Glauber dynamics of a lattice gas on the star lattice 3.12.12

Every site of the star lattice 3.12.12 (each site has 2 triangle bonds and 1 linking bond) has a particle (●) or none (○). A configuration's weight has a factor 1/3 per triangle bond with both ends occupied, 0 per linking bond with both ends occupied and 3/2 per particle. At rate 1 each site is redrawn given the rest. Bound the generator's least nonzero decay rate Δ, for all large periodic systems whose sides are multiples of 6 cells.

All bounds and ranges are rounded outwards (lower limits down, upper ones up). The percentage width comes from the printed bounds.

Dobrushin's bound. A one-site difference between two coupled copies heals at rate 1. It spreads to a neighbour no faster than its influence, the total variation by which it changes that neighbour's law. So Δ ≥ 1 − Σ influence. Throughout, outside neighbours are treated as independent, even if shared or adjacent, which only adds cases. A site's law, as one neighbour (the partner) changes, with one row for each value of its odds:
other neighbours | odds ●:○ without the partner | P(●) if the partner is ●, ○ | influence
triangle bond:
triangle ●, linking ● | 0:1 | 0, 0 | 0
triangle ●, linking ○ | 1:2 | 1/7, 1/3 | 4/21
triangle ○, linking ○ | 3:2 | 1/3, 3/5 | 4/15
linking bond:
triangle ●● | 1:6 | 0, 1/7 | 1/7
triangle ●○ | 1:2 | 0, 1/3 | 1/3
triangle ○○ | 3:2 | 0, 3/5 | 3/5
Here 1 − (2·4/15 + 1·3/5) is −2/15, so it fails.

Pairs. Minus the generator is a sum H of projectors hₓ = 1 − (conditional average over site x), which commute unless adjacent, so H² ≥ H + Σ{h,h′} over bonds. Also {h,h′} ≥ −c(h + h′), with c the two sites' maximal correlation given the rest. The largest distinct values:
bond | their odds without each other | joint weights | c²
triangle | 3:2, 3:2 | [[3,6], [6,4]] | 24²/(9·10·9·10) = 16/225
linking | 3:2, 3:2 | [[0,3], [3,2]] | 9²/(3·5·3·5) = 9/25
So the largest c on each bond equals the largest influence, and this gains nothing on Dobrushin.

The coefficient of h may depend on the other sites, which h leaves alone. An exact check shows {h,h′} + ah + a′h′ ≥ 0 with these a, listed by the site's odds without its partner, for partner ●, ○ (a dash where h vanishes):
linking bond: 1:6 → –, 0.143; 3:2 → –, 0.601; 1:2 → –, 0.334
triangle bond: 1:2 → 0.38, 0.162; 3:2 → 0.407, 0.151
Over its bonds, a site's a add up to 0.143 + 2·0.38 = 0.903 amid triangle ●●, linking ○; 0.334 + 0.162 + 0.407 = 0.903 amid triangle ●○, linking ○; 0.601 + 2·0.151 = 0.903 amid triangle ○○, linking ○. The largest possible sum is 0.903, so Δ ≥ 0.097.

Clusters. A semidefinite program shares the products in H² among the bonds and the connected sets of k sites, so that each set's Σb{h,h′} + Σah is ≥ 0 for every boundary. Then Δ ≥ 1 − Σa, summed over the sets that contain a site.
k | shapes | boundary cases | Δ ≥ (each a constant) | Δ ≥ (each a depends on the neighbours) | unknowns in the latter | seconds
2 | 2 | 11 | fails (≈ −0.13) | 0.0991 | 7 | 0.02
3 | 2 | 32 | 0.161 | 0.267 | 25 | 0.05
4 | 3 | 62 | 0.260 | 0.317 | 44 | 0.2
5 | 3 | 113 | 0.276 | 0.333 | 74 | 0.8
Without the positive products of non-neighbours, k = 5 gives 0.289.

Upper bound. Δ ≤ ⟨H²⟩/⟨H⟩ for any test function. Take Σεₓuₓ, with u = 1, 0 on ●, ○ and ε having phases in multiples of π/3 whose differences have mean cosine −1/2 on triangle bonds and −1 on linking bonds (averaging over the pattern's symmetric images gives every such bond that mean). With dₓ = hₓuₓ, the ratio is 1 + 2Σ_bonds Re(ε*ε′)⟨dd′⟩/Σ_sites |ε|²⟨d²⟩. Each average lies between its extremes over all boundary conditions of a surrounding patch:
patch | ⟨d²⟩ | ⟨dd′⟩ triangle | ⟨dd′⟩ linking | Δ ≤
6 sites (0.01 s) | 0.116 to 0.211 | 0.0151 to 0.0474 | 0.0557 to 0.0901 | 0.665
10 sites (0.01 s) | 0.119 to 0.171 | 0.0151 to 0.0305 | 0.0579 to 0.068 | 0.574
14 sites (0.02 s) | 0.148 to 0.168 | 0.0195 to 0.03 | 0.0602 to 0.068 | 0.526
20 sites (0.5 s) | 0.149 to 0.162 | 0.0238 to 0.0281 | 0.0627 to 0.0672 | 0.467
Per cell, the last is 1 + (−6·0.0238 − 6·0.0627)/(6·0.162). So 0.333 ≤ Δ ≤ 0.467, a width of 29% of the upper bound.